The first heavy-hole miniband of a Ge/SiGe superlattice with seven layers in 21 nm

At zero in-plane momentum, a heavy hole's envelope u(z) has H = −(d/dz) p (d/dz) + V, with p = (38.1/m) meV nm² for a relative mass m. These model layers repeat without end:

layer | material | d (nm) | V (meV) | m
1 | Si0.3Ge0.7 | 2 | 210 | 0.22
2 | Ge | 4 | 0 | 0.2
3 | Si0.3Ge0.7 | 2 | 210 | 0.22
4 | Ge | 6 | 0 | 0.2
5 | Si0.15Ge0.85 | 0.8 | 100 | 0.21
6 | Si0.3Ge0.7 | 1.2 | 210 | 0.22
7 | Ge | 5 | 0 | 0.2

Enclose miniband 1 for all Bloch vectors, in meV.

All bounds are rounded outwards (lower ones down, upper ones up). Widths, gaps and percentages come from the printed bounds.

A free (Neumann) cut lets u jump, so it can only lower the levels. A hard (Dirichlet) one forces u = 0, and can only raise them. Neither leaves any dependence on the Bloch vector. Cutting all seven interfaces leaves boxes with levels V + p(jπ/d)², from j = 0 if free and j = 1 if hard. Here p ≈ 173.2, 190.5, 173.2, 190.5, 181.43, 173.2, 190.5 and pπ²/d² ≈ 427, 118, 427, 52.2, 2798, 1187, 75.2. Rounded outwards, the free levels start 0, 0 and the hard ones 53, 76.

Cutting through the middles of layers 1, 3 and 6 leaves three wells.

between layers | lowest free levels ≥ | lowest hard levels ≤
1 and 3 | 43.31 | 59.77
3 and 6 | 24.17, 92.09 | 30.10, 119.47
6 and 1 | 29.69 | 46.18

Sorted, these put miniband 1 in [24.17, 30.10] and miniband 2 above 29.69, which doesn't separate them.

Each level is certified by a count. A layer's solution with end values u and w gives ⟨H − E⟩ = a(u² + w²) − 2buw, where q = √(|E − V|/p), a = pq cot qd and b = pq/sin qd (hyperbolic if E < V). Adding these forms gives an exact Schur complement, a cyclic matrix in which neighbouring interfaces couple by −b (the last by +b if u is antiperiodic). So the levels below E number Σ ⌊qd/π⌋, over layers with E > V, plus that matrix's negative pivots (Wittrick–Williams).

By Floquet theory the bottom of miniband 1 is the first periodic level. At E = 26.01, with p and q unrounded in the later columns:

layer | E − V | q | qd | a | b
1 | −183.99 | 1.0307 | 2.061 | 184.382 | 46.184
2 | 26.01 | 0.3695 | 1.478 | 6.549 | 70.695
3 | −183.99 | 1.0307 | 2.061 | 184.382 | 46.184
4 | 26.01 | 0.3695 | 2.217 | −53.096 | 88.171
5 | −73.99 | 0.6386 | 0.511 | 246.181 | 217.213
6 | −183.99 | 1.0307 | 1.237 | 211.357 | 113.172
7 | 26.01 | 0.3695 | 1.848 | −19.993 | 73.175

From the interface before layer 1, the diagonal is 164.389, 190.931, 190.931, 131.286, 193.085, 457.538, 191.364 and the corner entry −73.175. These rounded entries have pivots 164, 178, 163, 118, 127, 86.9, 0.82, of the same signs as the exact ones, so the count is 0 + 0 = 0 and the bottom is above 26.01.

The top of miniband 1 is the first antiperiodic level. At E = 26.19:

layer | E − V | q | qd | a | b
1 | −183.81 | 1.0302 | 2.060 | 184.304 | 46.209
2 | 26.19 | 0.3708 | 1.483 | 6.208 | 70.907
3 | −183.81 | 1.0302 | 2.060 | 184.304 | 46.209
4 | 26.19 | 0.3708 | 2.225 | −54.133 | 88.992
5 | −73.81 | 0.6378 | 0.510 | 246.135 | 217.235
6 | −183.81 | 1.0302 | 1.236 | 211.297 | 113.198
7 | 26.19 | 0.3708 | 1.854 | −20.550 | 73.563

From the interface before layer 1, the diagonal is 163.754, 190.512, 190.512, 130.171, 192.002, 457.432, 190.747 and the corner entry 73.563. These rounded entries have pivots 164, 177, 162, 117, 124, 77.8, −0.86, of the same signs as the exact ones, so the count is 0 + 1 = 1 and the top is below 26.19.

Bisecting on the same count gives the levels for each choice of cut:

cut at | bottom ≥ | top ≤ | excess over the last row's width | time
every interface | 0 | 53 | 3.2×10⁴% | –
every barrier | 24.17 | 30.10 | 3494% | 0.2 s
middle of layer 1 only | 25.979 | 26.211 | 41% | 0.1 s on average
middle of layer 2 only | 25.942 | 26.266 | 96% | –
middle of layer 3 only | 24.88 | 27.59 | 1542% | –
middle of layer 4 only | 24.1 | 36.4 | 7355% | –
middle of layer 5 only | 16.8 | 33.6 | 1.0×10⁴% | –
middle of layer 6 only | 25.40 | 28.23 | 1615% | –
middle of layer 7 only | 25.57 | 26.69 | 579% | –
no cut | 26.018 | 26.183 | – | 88 ms

The free cut in layer 3 loses about 1.1 at the bottom. Adding γu² just after it and subtracting γu² just before it changes nothing in the uncut crystal, but makes the bound 25.628 at γ = 60, 26.018 at γ = 120 and −138.819 at γ = 240 meV nm. These γ are chosen from the uncut crystal's edge state, as about half, once and twice its p(du/dz)/u ≈ 121 there.

With no cut, the bottom is also at most 26.019 and the top at least 26.182, so the width lies in [0.163, 0.165]. Miniband 2 starts in [37.035, 37.036], so the gap above lies in [10.852, 10.854].